Error bounds on the electron repulsion of HOS⁺

HOS⁺ lies in the yz plane, with z pointing from O to S and H on the +y side. It has O–H = 1.00 Å, O–S = 1.55 Å and ∠HOS = 116°. Ĥ is the Coulomb Hamiltonian of 12 electrons (12 more are frozen) in 9 orbitals: 6a′² 7a′² 8a′² 9a′² 2a″² 10a′² of Hartree–Fock (RHF) in cc-pVDZ, and the 3 virtual combinations closest to the STO-3G space. Its rounded integrals define a finite-basis problem, not the continuum one. Energies are in mEh, with totals counted from E(RHF) = −472.557 Eh. The Fock levels are 6a′ −1760 (73% on O), 7a′ −1249 (56% on S), 8a′ −1025 (58% on O), 9a′ −923 (58% on O), 2a″ −889 (81% on O), 10a′ −694 (88% on S), 3a″ −283 (81% on S), 11a′ 33 (58% on S) and 12a′ 223 (58% on H). Percentages are uncertified weights of orbitals on atoms and, below, of vectors in excitations i → a of the RHF determinant (only the largest are listed).

ψ is the lowest of 1316 ¹A′ states (in Cs), and A is the electron repulsion, Σ1/r_ij over pairs of the 12 active electrons (in Eh). Operators are projected on these states. Atomic orbitals are the valence STO-3G functions, projected on the active orbitals and Löwdin-orthogonalized. Enclose ⟨A⟩ in ψ from the means E, a and standard deviations σ, Δ of Ĥ, A in trial states φ: the normalized Møller–Plesset wavefunctions through a given order. A sharp floor under the second level may be used. Bounds are rounded outwards. Widths are taken from the printed bounds; other table entries, intermediate steps and diagnostics use unrounded values.

As an exception, ratios quoted in the text come from the printed numbers. Bounds on sin θ are rounded up, and the worst-case cos θ down.

On the ¹A′ states, verified factorizations give A₋ = 24.6 ≤ A ≤ A₊ = 37.8. The determinant's Δ² = 2.18² is 27% 8a′ → 12a′, 19% 2a″ → 3a″ and 16% 9a′ → 11a′, and its σ² = 400² is 13% 9a′ 2a″ → 3a″ 11a′, 7.7% 2a″² → 3a″² and 7.1% 6a′ 2a″ → 3a″ 11a′. The second ¹A′ level (92% 10a′² → 3a″²), rounded down, is β = 25. A verified Cholesky factorization of Ĥ − β plus a rank-one term proves that only ψ lies below it (this step needs the whole matrix, and is not timed below).

Write ψ = φ cos θ + χ sin θ, with χ ⊥ φ. Any admixture of levels above β adds to the spread of φ's energy, so (Temple, Eckart) tan θ ≤ σ/(β − E), which for order 2 is 89.80/(25 + 93.3): at worst, sin θ = 0.6047 and cos θ = 0.7964. If B ⪰ 0 has mean b in φ, Cauchy–Schwarz gives ⟨B⟩ ≥ ⟨ψ|B|φ⟩²/b ≥ (b cos θ − Δ sin θ)²/b for a positive bracket (Weinhold). Here a = 29.44 and Δ = 1.812. For B = A − 24.6 the bracket is 4.84×0.7964 − 1.812×0.6047 = 2.76, so ⟨A⟩ ≥ 24.6 + 2.76²/4.84 ≈ 26.1. For B = 37.8 − A the bracket is 8.36×0.7964 − 1.812×0.6047 = 5.56, so ⟨A⟩ ≤ 37.8 − 5.56²/8.36 ≈ 35.

The same steps for each trial state, with the milliseconds taken to find it, give:
φ | dimension | ms | E | σ | a | Δ | sin θ ≤ | lower | upper
RHF | 1 | <0.1 | 0.0 | 400 | 29.75 | 2.18 | 0.999 | A₋ | A₊
order 1 | 106 | 2 | −82.0 | 167 | 29.58 | 1.87 | 0.842 | 24.8 | 36.9
order 2 | 891 | 4 | −93.3 | 89.8 | 29.44 | 1.81 | 0.605 | 26.1 | 34.1
order 3 | 1316 | 6 | −96.2 | 50.0 | 29.45 | 1.80 | 0.382 | 27.5 | 31.9
order 4 | 1316 | 8 | −97.0 | 29.4 | 29.42 | 1.80 | 0.235 | 28.3 | 30.7
order 6 | 1316 | 13 | −97.4 | 9.52 | 29.42 | 1.79 | 0.0776 | 29.11 | 29.75
order 8 | 1316 | 17 | −97.5 | 3.45 | 29.42 | 1.79 | 0.0282 | 29.31 | 29.53

The RHF value, 29.747, is first excluded by order 8, and that proves that correlation in this space lowers ⟨A⟩ by 0.21 to 0.44 Eh. The width at order 8 is 67% of 0.326, the distance from RHF's 29.747 to the uncertified true 29.421.

Diagonalization (uncertified) gives E₀ = −97.50 and ⟨A⟩ = 29.421, and locates the slack. For some of the trial states, the table compares the bound on sin θ that an exact E₀ would allow with the true value, and then shows what the error χ is made of and how much it changes ⟨A⟩:
φ | E − E₀ | Eckart's √((E − E₀)/(β − E₀)) | true sin θ | χ | unsigned cosine of χ and (A − a)φ | linear term, sin 2θ ⟨χ, Aφ⟩ | ⟨A⟩ − a
order 2 | 4.2 | 0.19 | 0.084 | 61% doubles | 0.051 | −0.015 | −0.015
order 3 | 1.3 | 0.11 | 0.056 | 56% doubles | 0.16 | −0.033 | −0.032
order 4 | 0.50 | 0.064 | 0.039 | 82% doubles | 0.0042 | −0.00058 | −0.00014
order 6 | 0.10 | 0.029 | 0.024 | 91% doubles | 0.020 | 0.0017 | 0.0020
order 8 | 0.037 | 0.018 | 0.017 | 93% doubles | 0.027 | 0.0016 | 0.0018

At order 3, the bound on sin θ is 6.8 times the truth: it allows for an error only 123 above E₀, while the root-mean-square excitation is 890. For order 3, (A − a)φ is 86% singles and χ mainly doubles, and taking the two as parallel overstates the linear term 6.2-fold.

With order 8's sin θ ≤ 0.0282, other observables are bounded too:
observable | range | RHF | a | Δ | lower | upper
double occupancy of H, n↑n↓ in its atomic 1s orbital | [0, 1] | 0.101 | 0.070 | 0.256 | 0.056 | 0.086
valence s population of O, the number of electrons in that atomic orbital | [0, 2] | 1.701 | 1.709 | 0.494 | 1.680 | 1.737

Varying ∠HOS, with new orbitals, order 8 gives:
∠HOS | β − E | σ | sin θ ≤ | range | a | Δ | lower | upper
90° | 124 | 4.63 | 0.0372 | [25.1, 38.1] | 29.54 | 1.69 | 29.40 | 29.68
116° | 122 | 3.45 | 0.0282 | [24.6, 37.8] | 29.42 | 1.79 | 29.31 | 29.53
120° | 120 | 3.42 | 0.0286 | [24.6, 37.8] | 29.41 | 1.80 | 29.30 | 29.52
140° | 100 | 3.67 | 0.0369 | [24.4, 37.6] | 29.38 | 1.83 | 29.24 | 29.53
160° | 78 | 4.32 | 0.0555 | [24.3, 37.4] | 29.40 | 1.83 | 29.18 | 29.63